Zero-range trimers of two identical ¹³³Cs bosons and one ⁷Li atom

Two identical ¹³³Cs bosons and one ⁷Li atom are at rest in the continuum, with orbital angular momentum L = 0. Units are such that ħ²/2m = 1/19 and 1. The ¹³³Cs–⁷Li and ¹³³Cs–¹³³Cs pairs have zero-range s-wave forces, which act only while the third particle's wave number q is below Λ = 1. The scattering length is a₁ = −20, −200, −3000, ∞, 1000, 300 or 20 for the first, with a₂ = ∞. Enclose the trimers' energies E = −B.

Bounds and ranges are rounded outwards (lower ends down, upper ends up), with λ and each entry of Schur's maximum rounded up. Percentage excesses and successive ratios come from the printed bounds.

Counting levels. Below the dimer threshold, the number of levels under −B equals the number of eigenvalues above 1 of the Skorniakov–Ter-Martirosian kernel K(q, q′) on 0 < q < Λ (Birman–Schwinger). With k = ħ²/2m, a pair ij and its spectator l have kinetic energy κp² + νq², where κ = kᵢ + kⱼ and ν = kₗ + kᵢkⱼ/κ, and d(q) is the pair's inverse scattering amplitude. Passing a particle k from a pair κ to a pair κ′ contributes w/(π sin φ) times the Legendre function Q₀(z) = artanh(1/z), where sin φ = k/√(κκ′) and w counts the exchanges:
¹³³Cs–⁷Li has κ = 20/19 and ν ≈ 0.1026, so d₁(q) = √(0.09750q² + (19/20)B) − 1/a₁;
¹³³Cs–¹³³Cs has κ = 2/19 and ν = 39/38, so d₂(q) = √((39/4)q² + (19/2)B) − 1/a₂;
w = 1 and sin φ ≈ 0.9500 give K₁₁ ≈ 0.3351 Q₀[((20/19)q² + (20/19)q′² + B)/(2qq′)]/√(d₁(q) d₁(q′));
w = √2 and sin φ ≈ 0.1581 give K₁₂ ≈ 2.847 Q₀[((2/19)q² + (20/19)q′² + B)/((2/19)qq′)]/√(d₁(q) d₂(q′)).
K is symmetric, and its other blocks vanish. These decimals are rounded, and everything is calculated from the unrounded κ, ν and sin φ.

Scale invariance. At B = 1/a = 0 and without the cut-off, each block multiplies q^(is − 1/2) by 2w sinh(φs)/[s sin 2φ cosh(πs/2)], with q measured in units of √κ. At s = 0 these form the matrix [4.2248, 1.4383; 1.4383, 0], whose top eigenvalue is at most λ = 4.668. It falls to 1 at s₀ ∈ [1.87838, 1.87839], so when every a is infinite there is an Efimov tower, with energy ratios tending to exp(2π/s₀) ≈ 28.36. Since Q₀ is positive and falls as B grows, Schur's test rules out levels below −B if d(q) ≥ λq√(ν/κ) for all q < Λ. Take a₁ = 300, where the threshold is at B ≈ 1.170×10⁻⁵. The worst q is Λ, so B ≤ max of κ(λΛ√(ν/κ) + 1/a)² − νΛ², that is of 2.15 and 21.4.

Sharper tests. A trace of K² or K⁴ below 1 also excludes levels. For two-sided bounds, K is interpolated at n Gauss points on each of about 11 panels (more at shallower depths). Analyticity bounds the error in the Hilbert–Schmidt norm by a δ ∝ 3⁻ⁿ, and no eigenvalue moves by more. For the lowest level:
test | B ≥ | B ≤ | its excess over the best lower bound | time
Schur's test | – | 21.4 | 33443% | <0.01 s
tr K² < 1 | – | 0.066290 | 3.9% | 0.2 s
tr K⁴ < 1 | – | 0.063837 | 0.059% | 0.2 s
n = 7, δ ≈ 0.066 | 0.053 | 0.076 | 19% | 0.2 s
n = 10, δ ≈ 0.0024 | 0.0633 | 0.0643 | 0.79% | 0.3 s
n = 14, δ ≈ 3.0×10⁻⁵ | 0.063794 | 0.063805 | 0.0092% | 0.4 s
n = 19, δ ≈ 1.2×10⁻⁷ | 0.06379910 | 0.06379922 | 0.00019% | 0.6 s
At that level K's largest eigenvalues in size are about 1.000, 0.176, −0.081, 0.046 and 0.014; all but the 1 are slack in the traces. The leading eigenvector is 93% ¹³³Cs–⁷Li and 7% ¹³³Cs–¹³³Cs. As the depth below threshold shrinks, the three highest eigenvalues rise (uncertified; the trace runs over all, unrounded):
depth | first | second | third | tr K²
6 | 0.0139 | 5.0×10⁻⁵ | 2.0×10⁻⁷ | 0.0001926
0.6 | 0.2015 | 0.0108 | 0.00081 | 0.04096
0.06 | 1.031 | 0.1856 | 0.0494 | 1.106
0.006 | 2.192 | 0.6896 | 0.2762 | 5.411
0.0006 | 3.079 | 1.356 | 0.6488 | 12.00
6×10⁻⁶ | 4.802 | 3.012 | 1.792 | 37.66
6×10⁻⁸ | 9.946 | 4.224 | 2.788 | 130.2

The spectrum, with n = 19 (14 for the last column) and up to five levels. Depths are measured from the threshold.
a₁ | threshold B | depths of the levels | any other is shallower than
−20 | 0 | [0.04490, 0.04491] | 1×10⁻¹⁰
−200 | 0 | [0.06061, 0.06062]; [0.001371, 0.001372]; [8.061×10⁻⁶, 8.063×10⁻⁶] | 1×10⁻¹⁰
−3000 | 0 | [0.06238, 0.06239]; [0.001705, 0.001706]; [5.562×10⁻⁵, 5.563×10⁻⁵]; [1.284×10⁻⁶, 1.285×10⁻⁶] | 1×10⁻¹⁰
∞ | 0 | [0.062517, 0.062518]; [0.0017305, 0.0017306]; [6.0532×10⁻⁵, 6.0535×10⁻⁵]; [2.1337×10⁻⁶, 2.1340×10⁻⁶]; [7.5237×10⁻⁸, 7.5245×10⁻⁸] | –
1000 | 1.053×10⁻⁶ | [0.06289, 0.06290]; [0.001806, 0.001807]; [7.539×10⁻⁵, 7.540×10⁻⁵]; [4.838×10⁻⁶, 4.839×10⁻⁶]; [4.599×10⁻⁷, 4.600×10⁻⁷] | –
300 | 1.170×10⁻⁵ | [0.06378, 0.06379]; [0.001980, 0.001981]; [0.0001087, 0.0001088]; [9.906×10⁻⁶, 9.907×10⁻⁶]; [4.850×10⁻⁷, 4.852×10⁻⁷] | –
20 | 0.002632 | [0.08057, 0.08058]; [0.004869, 0.004870]; [0.0003929, 0.0003930] | 3×10⁻⁷
At a = ∞ successive ratios lie in [36.12, 36.13], [28.58, 28.59], [28.36, 28.38] and [28.35, 28.37], against the limit of about 28.36.